First stop band for sound in a laminate of six layers

Longitudinal waves cross an infinite laminate of period 1, obeying −(p u′)′ = λ w u with λ = (2πν)². Its layers have thicknesses d = 0.2, 0.05, 0.45, 0.1, 0.15 and 0.05, moduli p = 5, 2, 4, 5, 5 and 20, and densities w = 3, 3, 12, 3, 8 and 3. Bound the frequencies ν₁ and ν₂ at the edges of the first gap.

Bounds are rounded outwards (lower ones down, upper ones up). Percentages come from the printed numbers, and those after “at least” are rounded down.

The edges are the two lowest antiperiodic eigenvalues λⱼ = 1/xⱼ, and by Hadamard's theorem the period's transfer matrix has (2 + tr T)/4 = Π(1 − λxⱼ). A layer with r = d/p, m = wd and φ² = λrm multiplies (u, pu′) by [[cos φ, r sin φ/φ], [−λm sin φ/φ, cos φ]]. The running product T is a power series with exact rational coefficients, shown here cut short and rounded:

through layer | r | m | T₁₁ | T₁₂ | T₂₁ | T₂₂
1 | 0.04 | 0.6 | 1 − 0.012λ + 0.000024λ² | 0.04 − 0.00016λ | −0.6λ + 0.0024λ² | 1 − 0.012λ + 0.000024λ²
2 | 0.025 | 0.15 | 1 − 0.028875λ + 0.00011646λ² | 0.065 − 0.00055063λ | −0.75λ + 0.0054188λ² | 1 − 0.019875λ + 7.4836×10⁻⁵λ²
3 | 0.1125 | 5.4 | 1 − 0.417λ + 0.033417λ² | 0.1775 − 0.033921λ | −6.15λ + 0.93591λ² | 1 − 0.674625λ + 0.060001λ²
4 | 0.02 | 0.3 | 1 − 0.543λ + 0.053511λ² | 0.1975 − 0.047966λ | −6.45λ + 1.0798λ² | 1 − 0.730875λ + 0.072256λ²
5 | 0.03 | 1.2 | 1 − 0.7545λ + 0.096892λ² | 0.2275 − 0.073627λ | −7.65λ + 1.8547λ² | 1 − 0.985875λ + 0.14445λ²
6 | 0.0025 | 0.15 | 1 − 0.77381λ + 0.10167λ² | 0.23 − 0.076135λ | −7.8λ + 1.9693λ² | 1 − 1.0202λ + 0.15568λ²

The full, unrounded product has
(2 + tr T)/4 ≈ 1 − 0.4485 λ + 0.0643375 λ² − 0.00364511 λ³ + 0.000109544 λ⁴ − 2.03569×10⁻⁶ λ⁵ + …

The xⱼ are the Green's operator's eigenvalues, all positive, and Newton's identities give its traces sₙ = Σ xⱼⁿ:
s₁ = Σr Σm/4 = 0.23×7.8/4 = 0.4485
s₂ ≈ 0.4485 s₁ − 0.0643375 × 2 ≈ 0.0724773
s₃ ≈ 0.4485 s₂ − 0.0643375 s₁ + 0.00364511 × 3 ≈ 0.0145860
s₄ ≈ 0.4485 s₃ − 0.0643375 s₂ + 0.00364511 s₁ − 0.000109544 × 4 ≈ 0.00307547
s₅ ≈ 0.4485 s₄ − 0.0643375 s₃ + 0.00364511 s₂ − 0.000109544 s₁ + 2.03569×10⁻⁶ × 5 ≈ 0.000666157

Since x₁ ≤ s₁, ν₁ ≥ 0.237 (Lyapunov, Krein). The ratio sₙ/sₙ₋₁ bounds x₁ from below, being a weighted mean of the xⱼ. Likewise the roots of (s₃ − xs₂)(s₅ − xs₄) = (s₄ − xs₃)² are Ritz values, and bound x₁ and x₂ from below. From these s₂ to s₅, x² − 0.33718x + 0.025423 ≈ 0, so x₁ ≥ 0.22335 and x₂ ≥ 0.113. Each leaves less of s₅ for the other: x₁⁵ + x₂⁵ ≤ s₅, with x₂ ≤ x₁, gives x₁ ≤ 0.23030 and x₂ ≤ 0.162. The exact traces confirm all four. Without rounding, in terms of ν = 1/(2π√x), and ending at other traces, against a true gap of about 0.09114 (uncertified, from the roots of 2 + tr T):

last trace | ν₁ | ν₂ | share of the gap proved
1 | ≥ 0.237 | ≥ 0.336 | none
2 | [0.306, 0.396] | ≥ 0.364 | none
3 | [0.321, 0.355] | ≥ 0.369 | 15.4%
4 | [0.327, 0.345] | [0.376, 0.828] | 34.0%
5 | [0.3316, 0.3368] | [0.395, 0.472] | 63.9%
6 | [0.33331, 0.33395] | [0.416, 0.432] | 90.0%
7 | [0.333538, 0.333601] | [0.4233, 0.4257] | 98.4%
8 | [0.3335607, 0.3335666] | [0.42449, 0.42485] | 99.8%
9 | [0.3335628, 0.3335634] | [0.424670, 0.424727] | 99.96%

Nine traces take 47 ms and forbid 0.3335634 < ν < 0.424670, a band 24% as wide as its central frequency. By their upper bounds, the two edges supply at least 50% and 31% of s₁, and 80% and 18% of s₃. The travel time is Σ√(rm) ≈ 0.155 + 0.0612 + 0.779 + 0.0775 + 0.190 + 0.0194, so Bragg's condition gives ν ≈ 0.390, inside the gap.